Casimir bounds for a Heisenberg magnet on a graph of six sites and seven bonds

Site i has spin sᵢ and spin vector Sᵢ (ħ = 1). Enclose the lowest eigenvalue E₀ of
  (a) H = S₁·S₂ + S₂·S₃ + S₃·S₄ + S₃·S₅ + S₄·S₅ + S₄·S₆ + S₅·S₆, with all spins 1
  (b) H = S₁·S₂ + S₂·S₃ + S₃·S₄ + S₃·S₅ + S₄·S₅ + S₄·S₆ + S₅·S₆, with all spins 1/2
  (c) H = S₁·S₂ + S₂·S₃ + S₃·S₄ + S₃·S₅ + 3S₄·S₅ + 2S₄·S₆ + 2S₅·S₆, with all spins 1/2

Bounds are rounded outwards (lower ones down, upper ones up). Percentages come from the rounded numbers as printed.

(a) Giving each term its own lowest eigenvalue, E₀ ≥ −14. Larger blocks can do better, and the addition of angular momenta solves some of them.

If the spins of two groups of sites add up to p ≥ q, the scalar product of their spin vectors is at least −q(p + 1). Allowing stars (a site with some of its neighbours), write H as the sum of the left sides in
  (1/2)S₁·S₂ ≥ −(1/2)·1·2 = −1
  (1/2)S₂·(S₁ + S₃) ≥ −(1/2)·1·3 = −3/2
  (1/2)S₃·(S₂ + S₄ + S₅) ≥ −(1/2)·1·4 = −2
  (1/2)S₄·(S₃ + S₅ + S₆) ≥ −2
  (1/2)S₅·(S₃ + S₄ + S₆) ≥ −2
  (1/2)S₆·(S₄ + S₅) ≥ −3/2
The shared terms add up: 1/2 + 1/2 = 1 for S₁·S₂, S₂·S₃, S₃·S₄, S₃·S₅, S₄·S₅, S₄·S₆, S₅·S₆. So E₀ ≥ −10.

Over all pairs of a group with total spin S, Σ Sᵢ·Sⱼ = [S(S+1) − Σ sᵢ(sᵢ+1)]/2. Allowing fully connected groups, write H as the sum of the left sides in
  S₁·S₂ ≥ −1·2 = −2
  S₃·(S₂ + S₄ + S₅) ≥ −1·4 = −4
  S₄·S₅ + S₄·S₆ + S₅·S₆ ≥ (0 − 3·2)/2 = −3
So E₀ ≥ −9. Allowing bipartite blocks (two groups with every bond between them) gains nothing.

For an upper bound, take the state with
  S₄ + S₅ (spin 2) and S₃ + S₆ (spin 2) coupled to spin 0, with scalar product −6
  the singlet S₁·S₂ = −2
In a group of sites at its largest spin p, Sᵢ acts as sᵢ/p times the group's spin, and an inner bond gives sᵢsⱼ. A bond between separate factors of the state gives ⟨Sᵢᶻ⟩⟨Sⱼᶻ⟩. This gives ⟨H⟩ = −2 − 3/2 − 3/2 + 1 − 3/2 − 3/2 = −7.

Hence −9 ≤ E₀ ≤ −7, a gap of 29% of the trial energy's depth below the spectrum's mean (at 0). Numerically (uncertified) E₀ ≈ −7.5716, so the lower bound has 71% of the slack.

(b) Term by term, E₀ ≥ −21/4.

Allowing stars, write H as the sum of the left sides in
  (1/2)S₁·S₂ ≥ −(1/2)·(1/2)·(3/2) = −3/8
  (1/2)S₂·(S₁ + S₃) ≥ −(1/2)·(1/2)·2 = −1/2
  (1/2)S₃·(S₂ + S₄ + S₅) ≥ −(1/2)·(1/2)·(5/2) = −5/8
  (1/2)S₄·(S₃ + S₅ + S₆) ≥ −5/8
  (1/2)S₅·(S₃ + S₄ + S₆) ≥ −5/8
  (1/2)S₆·(S₄ + S₅) ≥ −1/2
Here 1/2 + 1/2 = 1 for S₁·S₂, S₂·S₃, S₃·S₄, S₃·S₅, S₄·S₅, S₄·S₆, S₅·S₆. So E₀ ≥ −13/4 = −3.25.

Allowing fully connected groups, write H as the sum of the left sides in
  S₁·S₂ ≥ −(1/2)·(3/2) = −3/4
  S₃·(S₂ + S₄ + S₅) ≥ −(1/2)·(5/2) = −5/4
  S₄·S₅ + S₄·S₆ + S₅·S₆ ≥ (3/4 − 3·(3/4))/2 = −3/4
So E₀ ≥ −11/4 = −2.75. Allowing bipartite blocks gains nothing.

For an upper bound, take 2a + 2b − c, where a = (1,2)(3,4)(5,6), b = (1,2)(3,5)(4,6), c = (1,4)(2,3)(5,6) are products of singlets (↑↓ − ↓↑)/√2. Between two of them, Sᵢ·Sⱼ is −3/4 or 3/4 times the overlap if their bonds link i to j in an odd or even number of steps, and otherwise 0. So
  ⟨a|H|a⟩ = (3/4)(−1 − 1 − 1) = −9/4
  ⟨a|b⟩ = 1/2, ⟨a|H|b⟩ = (3/8)(−1 − 1 − 1 + 1 − 1 − 1) = −3/2
  ⟨a|c⟩ = −1/2, ⟨a|H|c⟩ = (−3/8)(−1 − 1 − 1 − 1) = 3/2
  ⟨b|H|b⟩ = (3/4)(−1 − 1 − 1) = −9/4
  ⟨b|c⟩ = −1/4, ⟨b|H|c⟩ = (−3/16)(−1 − 1 − 1 − 1 + 1 − 1 − 1) = 15/16
  ⟨c|H|c⟩ = (3/4)(−1 − 1) = −3/2
and ⟨H⟩ = [4·(−9/4) + 8·(−3/2) − 4·(3/2) + 4·(−9/4) − 4·(15/16) − 3/2]/[4 + 8·(1/2) − 4·(−1/2) + 4 − 4·(−1/4) + 1] = −165/64 ≤ −2.5781.

Hence −2.75 ≤ E₀ ≤ −2.5781, a gap of 6.7% of the trial energy's depth below the spectrum's mean (at 0). Numerically E₀ ≈ −2.6008, so the lower bound has 87% of the slack.

(c) Term by term, E₀ ≥ −33/4.

Allowing stars, write H as the sum of the left sides in
  S₂·(S₁ + S₃) ≥ −(1/2)·2 = −1
  (1/2)S₄·(S₅ + S₆) ≥ −1/2
  S₄·(S₃ + S₅ + S₆) ≥ −5/4
  (1/2)S₅·(S₄ + S₆) ≥ −1/2
  S₅·(S₃ + S₄ + S₆) ≥ −5/4
  (1/2)S₆·(S₄ + S₅) ≥ −1/2
Here 1/2 + 1 + 1/2 + 1 = 3 for S₄·S₅; 1/2 + 1 + 1/2 = 2 for S₄·S₆, S₅·S₆. So E₀ ≥ −5.

Allowing fully connected groups, write H as the sum of the left sides in
  S₂·(S₁ + S₃) ≥ −1
  S₃·S₄ + S₃·S₅ + S₄·S₅ ≥ −3/4
  2[S₄·S₅ + S₄·S₆ + S₅·S₆] ≥ 2(3/4 − 3·(3/4))/2 = −3/2
Here 1 + 2 = 3 for S₄·S₅. So E₀ ≥ −13/4 = −3.25.

For an upper bound, take the state with
  S₁ + S₃ (spin 1) and S₂ coupled to spin 1/2 up, with scalar product −1 and ⟨S₁ᶻ⟩ = ⟨S₃ᶻ⟩ = 1/3, ⟨S₂ᶻ⟩ = −1/6
  the singlet S₄·S₅ = −3/4
  S₆ᶻ = 1/2
The moments follow from a rule: if spins p and q are coupled to total spin S with Sᶻ = S, the first has the mean z component [S(S+1) + p(p+1) − q(q+1)]/(2S + 2). This gives ⟨H⟩ = −1/2 − 1/2 + 3·(−3/4) = −13/4 = −3.25. The bounds meet, so E₀ = −13/4 = −3.25.